Boundary terms in a cluster bound for the infinite-U Hubbard model on the square lattice with diagonal bonds at n = 3/5

Spin-½ electrons move on an infinite two-dimensional lattice, and the operators c are projected so that no site is doubly occupied. The bond vectors, in the lattice basis, are of two types:
  α (sides): (1,0), (0,1), with t = −1
  β (diagonals): (1,1), (1,−1), with t = 0.2
Each site has eight bonds.

  H = −Σ_bonds t T_ij,

with T_ij = Σ_σ (c†_iσ c_jσ + h.c.) and n_i = n_i↑ + n_i↓. There are n = 3/5 electrons per site, and e is the ground-state energy per site.

Take the cluster 00 01 02 10 11 12 20 21, with sites numbered 1 to 8 in that order. Sites are named by position, so 10 is the site at (1,0). Which equalities between the means of equivalent operators raise its lower bound on e most, once the weights of H's own terms are optimized?

Bounds are rounded outwards (lower ones down, upper ones up). Gaps and percentages come from the printed numbers.

Averaging a ground state over the lattice's symmetries keeps its energy and gives equivalent terms equal means. So if a cluster operator h has the same total coefficient, for each type of term, as one cell of H − μ Σ n_i, then e − 0.6μ = ⟨h⟩, which is at least the lowest level λ of h over all sectors of particle number and Sᶻ. Each bound has its own best μ, and a cluster's means refer to a mixture of the lowest states of h with the right density. The cluster has the bonds α 12 14 23 25 36 45 47 56 58 78, β 15 24 26 35 48 57 68. Equal weights give
  h = 0.2(T_12 + T_14 + T_23 + T_25 + T_36 + T_45 + T_47 + T_56 + T_58 + T_78) − (2/35)(T_15 + T_24 + T_26 + T_35 + T_48 + T_57 + T_68) − μ[0.125(n_1 + n_2 + n_3 + n_4 + n_5 + n_6 + n_7 + n_8)],
and e ≥ −1.1825 at μ ≈ 0.84. The largest sector has 560 states. Some of the means that should agree are (uncertified)
  T_12 −0.481, T_23 −0.607, T_25 −0.465, T_36 −0.622, T_56 −0.517;
  T_15 0.110, T_24 0.109, T_26 0.429, T_35 0.319, T_68 0.130;
  n_1 0.724, n_2 0.559, n_3 0.602, n_5 0.515, n_6 0.620.
The optimized weights, at μ = 1.02, round to
  h = 0.17(T_12 + T_14)/2 + 0.14(T_23 + T_47)/2 + 0.85(T_25 + T_45)/2 + 0.07(T_36 + T_78)/2 + 0.77(T_56 + T_58)/2 − 0.14 T_15 − 0.02 T_24 + 0.03(T_26 + T_48)/2 − 0.26(T_35 + T_57)/2 − 0.01 T_68 − 0.06 n_1 − 0.3(n_2 + n_4)/2 − 0.07(n_3 + n_7)/2 − 0.48 n_5 − 0.11(n_6 + n_8)/2.
With 0, 1, 2, … electrons the lowest levels are about 0.00, −1.18, −1.59, −1.67, −1.724, −1.725, −1.700, −1.62, −1.02. The proved minimum gives e ≥ −1.7246 + 1.02 × 0.6 = −1.1126. A separate certificate, not shown, has less rounded coefficients, and its own minimum over all particle numbers gives −1.1113.

Upper bounds come from trial states. Uncorrelated sites, filled at random, have energy 0. A Fermi sea with one fixed spin direction on each site (a net spin of 0.30 per site) gives e ≤ −0.7525. Separate strips holding 13/16 of the bonds, in matrix-product states of bond dimension 120, give e ≤ −0.8332. A gap is the distance from a lower bound to −0.8332, relative to the energy 0.8332 gained over the uncorrelated sites.

If operators F and G are equivalent in the lattice, a multiple of F − G may be added to h, and the best one forces ⟨F⟩ = ⟨G⟩. Below, operators are averaged over the permutations generated by (2 4)(3 7)(6 8). We write S_i for the spin at i and S_ij = ½ c†_i σ c_j + h.c. (σ being the Pauli matrices). For the five types of operator whose means disagree most, among simple ones on up to three orbitals, imposing just the most violated relation gives
  S_6·S_23 − S_6·S_58, with mean 0.109: e ≥ −1.1051;
  T_16 − T_38, with mean 0.086: e ≥ −1.1107;
  S_5·S_6 − S_3·S_6, with mean 0.085: e ≥ −1.1066;
  n_6 T_13 − n_3 T_28, with mean 0.083: e ≥ −1.1103;
  T_13 − T_28, with mean 0.063: e ≥ −1.1109.
Each step below makes such trials and keeps the best, reoptimizing all coefficients. An arrow is a translation, and ~ another symmetry.
step | F | G | their sites | ⟨F⟩, ⟨G⟩ before | both after | lower bound | its rise as a share of the starting gap
1 | S_6·S_23 | S_6·S_58 | 12 01 02 ~ 12 11 21 | 0.172, 0.063 | 0.133 | −1.1051 | 2.2%
2 | S_1·S_5 | S_6·S_8 | 00 11 ~ 12 21 | −0.036, −0.137 | −0.056 | −1.1002 | 1.8%
3 | S_1·S_23 | S_2·S_58 | 00 01 02 ~ 01 11 21 | 0.076, −0.012 | 0.001 | −1.0979 | 0.8%
4 | n_1 T_28 | n_2 T_17 | 00 01 21 ~ 01 00 20 | 0.020, −0.040 | −0.004 | −1.0968 | 0.4%
5 | n_1 T_27 | n_2 T_38 | 00 01 20 → 01 02 21 | 0.114, 0.043 | 0.076 | −1.0961 | 0.3%
6 | S_6·S_35 | S_5·S_26 | 12 02 11 ~ 11 01 12 | −0.093, −0.137 | −0.119 | −1.0901 | 2.2%
7 | S_2·S_36 | S_6·S_25 | 01 02 12 ~ 12 01 11 | 0.126, 0.078 | 0.092 | −1.0863 | 1.4%
8 | n_6 S_4·S_7 | n_2 S_7·S_8 | 12 10 20 ~ 01 20 21 | −0.027, −0.063 | −0.045 | −1.0844 | 0.7%
9 | S_1·S_24 | S_5·S_24 | 00 01 10 ~ 11 01 10 | −0.102, −0.135 | −0.125 | −1.0833 | 0.4%
10 | S_3·S_12 | S_6·S_45 | 02 00 01 → 12 10 11 | 0.022, −0.004 | −0.003 | −1.0829 | 0.1%
11 | n_6 T_57 | n_3 T_68 | 12 11 20 ~ 02 12 21 | 0.194, 0.171 | 0.190 | −1.0825 | 0.1%
12 | S_2·S_14 | S_2·S_56 | 01 00 10 ~ 01 11 12 | 0.109, 0.088 | 0.094 | −1.0821 | 0.1%
13 | S_2·S_68 | S_6·S_48 | 01 12 21 ~ 12 10 21 | 0.015, −0.008 | 0.005 | −1.0815 | 0.2%
14 | n_6 T_34 | n_2 T_38 | 12 02 10 ~ 01 02 21 | 0.082, 0.053 | 0.061 | −1.0809 | 0.2%
15 | S_2·S_35 | S_5·S_68 | 01 02 11 → 11 12 21 | −0.104, −0.125 | −0.110 | −1.0800 | 0.3%

At step 6 the largest mismatch, 0.049 between S_2·S_36 and S_3·S_56, would have gained 0.0016, against 0.0060 for the one kept.

Optimizing the weights of H's terms imposes 12 relations and gives −1.1113. Whole families add to that:
family | more relations | lower bound | share of that gap closed
+ S_k·S_ij | 64 | −1.0700 | 15%
+ n_k S_i·S_j | 64 | −1.0827 | 10%
+ n_k T_ij | 64 | −1.0929 | 6.6%
+ S_i·S_j | 11 | −1.0966 | 5.3%
+ n_k n_i n_j | 21 | −1.1065 | 1.7%
+ n_i n_j | 11 | −1.1091 | 0.8%
+ T_ij | 3 | −1.1102 | 0.4%
+ the families on up to two orbitals together | 25 | −1.0939 | 6.3%
The single families' largest mismatches at the optimized weights are S_6·S_23 0.172 against S_6·S_58 0.063; n_3 S_6·S_8 −0.016 against n_1 S_2·S_6 −0.078; n_6 T_13 0.044 against n_3 T_28 −0.039; S_5·S_6 −0.049 against S_3·S_6 −0.134; n_3 n_5 n_6 0.153 against n_2 n_3 n_6 0.134; n_2 n_7 0.345 against n_3 n_8 0.333; T_16 0.227 against T_38 0.141.

Result: −1.0700 ≤ e ≤ −0.8332, a gap of 28%. The lower bound comes from adding the family S_k·S_ij, by a separate certificate that is not shown. The best mean-field energy found, −0.7525, is too high by 0.0807 to 0.3175.